Density-matrix bounds for chlorosilylene (HSiCl) as the Si–Cl bond stretches, (6e, 5o)

The model geometry is Cs, with these bond lengths in Å: Si–Cl 2.09; Si–H 1.54. Angle: H–Si–Cl 95°. From there Si–Cl is set to r = 1.8, 2.09, 2.5, 3, 3.6 and 4.2 Å, the pieces moving rigidly. At each point H is the Coulomb Hamiltonian of 6 electrons in the 5 natural orbitals of a ¹A′ CASSCF/cc-pVDZ solution, with 13 inner orbitals (11 a′, 2 a″) kept full. This finite model is defined by its integrals in double precision, and its lower bounds say nothing about the continuum.

Orbitals at 2.09 Å (Cs labels; main atomic weights):
1 (a″): Cl 3pπ
2 (a′): σ(Si–Cl); Cl 3p 76%, Si 3p 15%
3 (a′): on Si; Si 3s 61%, Si 3p 35%
4 (a″): Si 3pπ
5 (a′): σ*(Si–Cl); Si 3p 49%, Cl 3p 19%, non-valence 19%

E(r) is H's lowest singlet eigenvalue, in millihartree (mEh) from −749.010 hartree. The correlation energy will mean its depth below the restricted Hartree–Fock solution of H that is reached from Φ, the closed-shell determinant of these orbitals with most weight in that state. How do the lower bounds hold up along this path, and do MP2 or coupled cluster fall below them?

Energy bounds are rounded outwards (lower ones down, upper ones up), and MP2, CCSD and CCSD(T) energies towards E. The bounds' gaps, and the percentages that follow, come from the printed numbers, and are rounded up where marked ≤.

⟨H⟩ is linear in the one- and two-electron density matrices (the moments), so its minimum under conditions that every state obeys is a lower bound, here certified in interval arithmetic. The minimizing moments are called the optimum. With annihilators a, occupations n = a†a and their total N, ⟨B†B⟩ ≥ 0 for any linear combination B of monomials aa (D), a†a† (Q) or a†a (G). For aaa (T1) or a†aa (T2), the three-electron terms cancel in ⟨B†B + BB†⟩ ≥ 0. The moments are spin-invariant, and obey the sum rules ⟨X(N − 6)⟩ = ⟨XS_z⟩ = 0 for X = 1 or a†a.

Full CI gives the trial state Ψ (¹A′), which is numerically exact, so the gaps below are the lower bounds' own slack.
r | natural occupations | weight of Φ | correlation energy | E ≤
1.8 Å | 2.00 1.99 1.92 0.08 0.01 | 0.95 | 30.4 | 16.582
2.09 Å | 2.00 1.99 1.92 0.08 0.02 | 0.95 | 32.8 | −33.193
2.5 Å | 1.99 1.97 1.92 0.08 0.04 | 0.94 | 37.2 | −12.234
3 Å | 1.99 1.94 1.91 0.08 0.08 | 0.92 | 43.3 | 35.149
3.6 Å | 2.00 1.93 1.75 0.25 0.07 | 0.84 | 59.8 | 77.308
4.2 Å | 2.00 1.94 1.40 0.60 0.06 | 0.67 | 91.7 | 94.850

Lower bounds, with each gap as a share of the correlation energy:
r | DQ | DQG | DQG+T1 | DQG+T1+T2
1.8 Å | 0.07 (54%) | 15.835 (2.5%) | 16.460 (0.40%) | 16.579 (0.0099%)
2.09 Å | −55.3 (67%) | −34.381 (3.6%) | −33.385 (0.59%) | −33.200 (0.021%)
2.5 Å | −38.6 (71%) | −14.055 (4.9%) | −12.453 (0.59%) | −12.242 (0.022%)
3 Å | 4.2 (71%) | 33.09 (4.8%) | 34.903 (0.57%) | 35.144 (0.012%)
3.6 Å | 41.2 (60%) | 75.978 (2.2%) | 77.087 (0.37%) | 77.307 (≤ 0.0017%)
4.2 Å | 52.0 (47%) | 94.224 (0.68%) | 94.696 (0.17%) | 94.848 (≤ 0.0022%)
mean seconds | 0.03 | 0.05 | 0.08 | 0.2

Next is the DQG optimum, uncertified. An eigenvalue is the least value of a condition's mean square over B with coefficients of norm 1 (– if above −10⁻⁵).
r | DQG gap | largest difference from Ψ's occupations | T1 eigenvalue | T2 eigenvalue | gap closed by T1
1.8 Å | 0.747 | 0.0010 | −0.0012 | −0.0020 | 84%
2.09 Å | 1.188 | 0.0036 | −0.0026 | −0.0040 | 84%
2.5 Å | 1.821 | 0.0072 | −0.0052 | −0.0090 | 88%
3 Å | 2.059 | 0.011 | −0.0086 | −0.014 | 88%
3.6 Å | 1.330 | 0.011 | −0.0070 | −0.011 | 83%
4.2 Å | 0.626 | 0.0049 | −0.0094 | −0.012 | 75%

At 2.09 Å, Ψ has the leading weights |22200⟩ 0.950, |22020⟩ 0.038, |20202⟩ 0.0054 (digits are occupations of that point's natural orbitals, in order). The DQG optimum violates T2, for example on orbitals 2 [σ(Si–Cl)], 4 [Si 3pπ] and 5 [σ*(Si–Cl)]. Take B₁ = a†₅↓a₄↓a₂↑ and B₂ = a†₄↑a₅↑a₂↑ (braces are anticommutators).
rounded mean of | Ψ | DQG
{B₁†, B₁} = n₂↑n₄↓(1−n₅↓) + (1−n₂↑)(1−n₄↓)n₅↓ = n₅↓ + n₂↑n₄↓ − n₂↑n₅↓ − n₄↓n₅↓ | 0.0446 | 0.0427
{B₂†, B₂} = n₂↑(1−n₄↑)n₅↑ + (1−n₂↑)n₄↑(1−n₅↑) | 0.0015 | 0.0004
{B₁†, B₂} = [n₂↑ + (1−n₂↑)]a†₄↑a†₄↓a₅↓a₅↑ = a†₄↑a†₄↓a₅↓a₅↑ | 0.0058 | 0.0087
In the last column the cross term's size exceeds the Cauchy–Schwarz limit √(0.0427×0.0004) = 0.0041. For B = B₁ − 4B₂, ⟨B†B + BB†⟩ = 0.0427 + 16×0.0004 − 8×0.0087 = −0.0205, against 0.0222 in Ψ. Alone, this 2×2 block gives E ≥ −34.188, closing 16% of the gap.

That optimum also violates T1, for example on orbitals 3 [on Si], 4 [Si 3pπ] and 5 [σ*(Si–Cl)]. Take B₁ = a₅↓a₅↑a₃↑ and B₂ = a₄↓a₄↑a₃↑.
rounded mean of | Ψ | DQG
{B₁†, B₁} = n₃↑n₅↑n₅↓ + (1−n₃↑)(1−n₅↑)(1−n₅↓) = 1 − n₃↑ − n₅↑ − n₅↓ + n₃↑n₅↑ + n₃↑n₅↓ + n₅↑n₅↓ | 0.0443 | 0.0422
{B₂†, B₂} = n₃↑n₄↑n₄↓ + (1−n₃↑)(1−n₄↑)(1−n₄↓) | 0.0014 | 0.0002
{B₁†, B₂} = [n₃↑ + (1−n₃↑)]a†₅↑a†₅↓a₄↓a₄↑ = a†₅↑a†₅↓a₄↓a₄↑ | 0.0058 | 0.0087
In the last column the cross term's size exceeds the Cauchy–Schwarz limit √(0.0422×0.0002) = 0.0029. For B = B₁ − 4B₂, ⟨B†B + BB†⟩ = 0.0422 + 16×0.0002 − 8×0.0087 = −0.0242, against 0.0203 in Ψ. Alone, this 2×2 block gives E ≥ −34.242, closing 12% of the gap.

At 3 Å, where the DQG gap is largest in mEh, Ψ has the leading weights |22200⟩ 0.922, |22020⟩ 0.019, |21102⟩ 0.017. The DQG optimum violates T1, for example on orbitals 2 [σ(Si–Cl)], 3 [mixed], 4 [σ*(Si–Cl)] and 5 [Si 3pπ]. Take B₁ = a₅↓a₅↑a₄↑ and B₂ = a₄↑a₃↑a₂↓.
rounded mean of | Ψ | DQG
{B₁†, B₁} = n₄↑n₅↑n₅↓ + (1−n₄↑)(1−n₅↑)(1−n₅↓) = 1 − n₄↑ − n₅↑ − n₅↓ + n₄↑n₅↑ + n₄↑n₅↓ + n₅↑n₅↓ | 0.9230 | 0.9352
{B₂†, B₂} = n₂↓n₃↑n₄↑ + (1−n₂↓)(1−n₃↑)(1−n₄↑) | 0.0139 | 0.0057
{B₁†, B₂} = [n₄↑ + (1−n₄↑)]a†₅↑a†₅↓a₃↑a₂↓ = a†₅↑a†₅↓a₃↑a₂↓ | −0.0908 | −0.0915
In the last column the cross term's size exceeds the Cauchy–Schwarz limit √(0.9352×0.0057) = 0.0730. For B = B₁ + 8B₂, ⟨B†B + BB†⟩ = 0.9352 + 64×0.0057 − 16×0.0915 = −0.1640, against 0.3598 in Ψ. Alone, this 2×2 block gives E ≥ 33.184, closing 4.6% of the gap.

That optimum also violates T2, for example on orbitals 2 [σ(Si–Cl)], 3 [mixed] and 5 [Si 3pπ]. Take B₁ = a†₅↓a₃↑a₂↑ and B₂ = a†₂↓a₅↑a₂↑.
rounded mean of | Ψ | DQG
{B₁†, B₁} = n₂↑n₃↑(1−n₅↓) + (1−n₂↑)(1−n₃↑)n₅↓ = n₅↓ + n₂↑n₃↑ − n₂↑n₅↓ − n₃↑n₅↓ | 0.9242 | 0.9368
{B₂†, B₂} = n₂↑(1−n₂↓)n₅↑ + (1−n₂↑)n₂↓(1−n₅↑) | 0.0138 | 0.0059
{B₁†, B₂} = [n₂↑ + (1−n₂↑)]a†₂↓a†₃↑a₅↓a₅↑ = a†₂↓a†₃↑a₅↓a₅↑ | −0.0908 | −0.0915
In the last column the cross term's size exceeds the Cauchy–Schwarz limit √(0.9368×0.0059) = 0.0743. For B = B₁ + 8B₂, ⟨B†B + BB†⟩ = 0.9368 + 64×0.0059 − 16×0.0915 = −0.1496, against 0.3546 in Ψ. Alone, this 2×2 block gives E ≥ 33.164, closing 3.6% of the gap.

At 4.2 Å, Ψ has the leading weights |22200⟩ 0.675, |22020⟩ 0.292, |20202⟩ 0.022. The DQG optimum violates T2, for example on orbitals 2 [on Si], 3 [σ(Si–Cl)] and 4 [σ*(Si–Cl)]. Take B₁ = a†₂↓a₄↑a₂↑ and B₂ = a†₄↓a₄↑a₃↑.
rounded mean of | Ψ | DQG
{B₁†, B₁} = n₂↑(1−n₂↓)n₄↑ + (1−n₂↑)n₂↓(1−n₄↑) = n₂↓ − n₂↑n₂↓ + n₂↑n₄↑ − n₂↓n₄↑ | 0.000 | 0.001
{B₂†, B₂} = n₃↑n₄↑(1−n₄↓) + (1−n₃↑)(1−n₄↑)n₄↓ | 0.000 | 0.000
{B₁†, B₂} = [n₄↑ + (1−n₄↑)]a†₂↑a†₄↓a₃↑a₂↓ = a†₂↑a†₄↓a₃↑a₂↓ | 0.000 | −0.005
In the last column B₂ has a mean square of about zero, which by Cauchy–Schwarz leaves no room for such a cross term. For B = B₁ + B₂, ⟨B†B + BB†⟩ = 0.001 + 0.000 − 2×0.005 = −0.009, against 0.000 in Ψ. Alone, this 2×2 block, the better of two tried, gives E ≥ 94.385, closing 26% of the gap.

MP2, CCSD (iterated from the CISD amplitudes) and CCSD(T) are floating-point values for the same H, on the restricted Hartree–Fock solution that Φ relaxes to. A value below a lower bound is marked with the first rung that shows it. Unmarked values lie above E.
r | HOMO–LUMO gap (hartree) | MP2 | CCSD | CCSD(T)
1.8 Å | 0.49 | 29.7 | 16.644 | 16.598
2.09 Å | 0.49 | −19.4 | −32.85 | −33.091
2.5 Å | 0.47 | 3.6 | −11.54 | −12.00
3 Å | 0.41 | 54.2 | 36.07 | 35.48
3.6 Å | 0.28 | 105.7 | 77.75 | 77.390
4.2 Å | 0.19 | 140.7 | 94.834 < DQG+T1+T2 | 94.798 < DQG+T1+T2
CCSD is below this H's exact energy at 4.2 Å, by at least 94.848 − 94.834 = 0.014 mEh (0.015% of the correlation energy). CCSD(T) is below this H's exact energy at 4.2 Å, by at least 94.848 − 94.798 = 0.05 mEh (0.055% of the correlation energy).

One point's lower bound and another's upper bound enclose E(4.2 Å) − E(2.09 Å), which the trial energies put at 128.043.
conditions | at least | at most | width over that
DQG | 94.224 − (−33.193) = 127.417 | 94.850 − (−34.381) = 129.231 | 1.4%
DQG+T1 | 94.696 − (−33.193) = 127.889 | 94.850 − (−33.385) = 128.235 | 0.27%
DQG+T1+T2 | 94.848 − (−33.193) = 128.041 | 94.850 − (−33.200) = 128.05 | 0.0070%
DQG proves that 2.09 Å is the lowest of these points in this orbital space, whereas DQ cannot rule out 2.5 Å.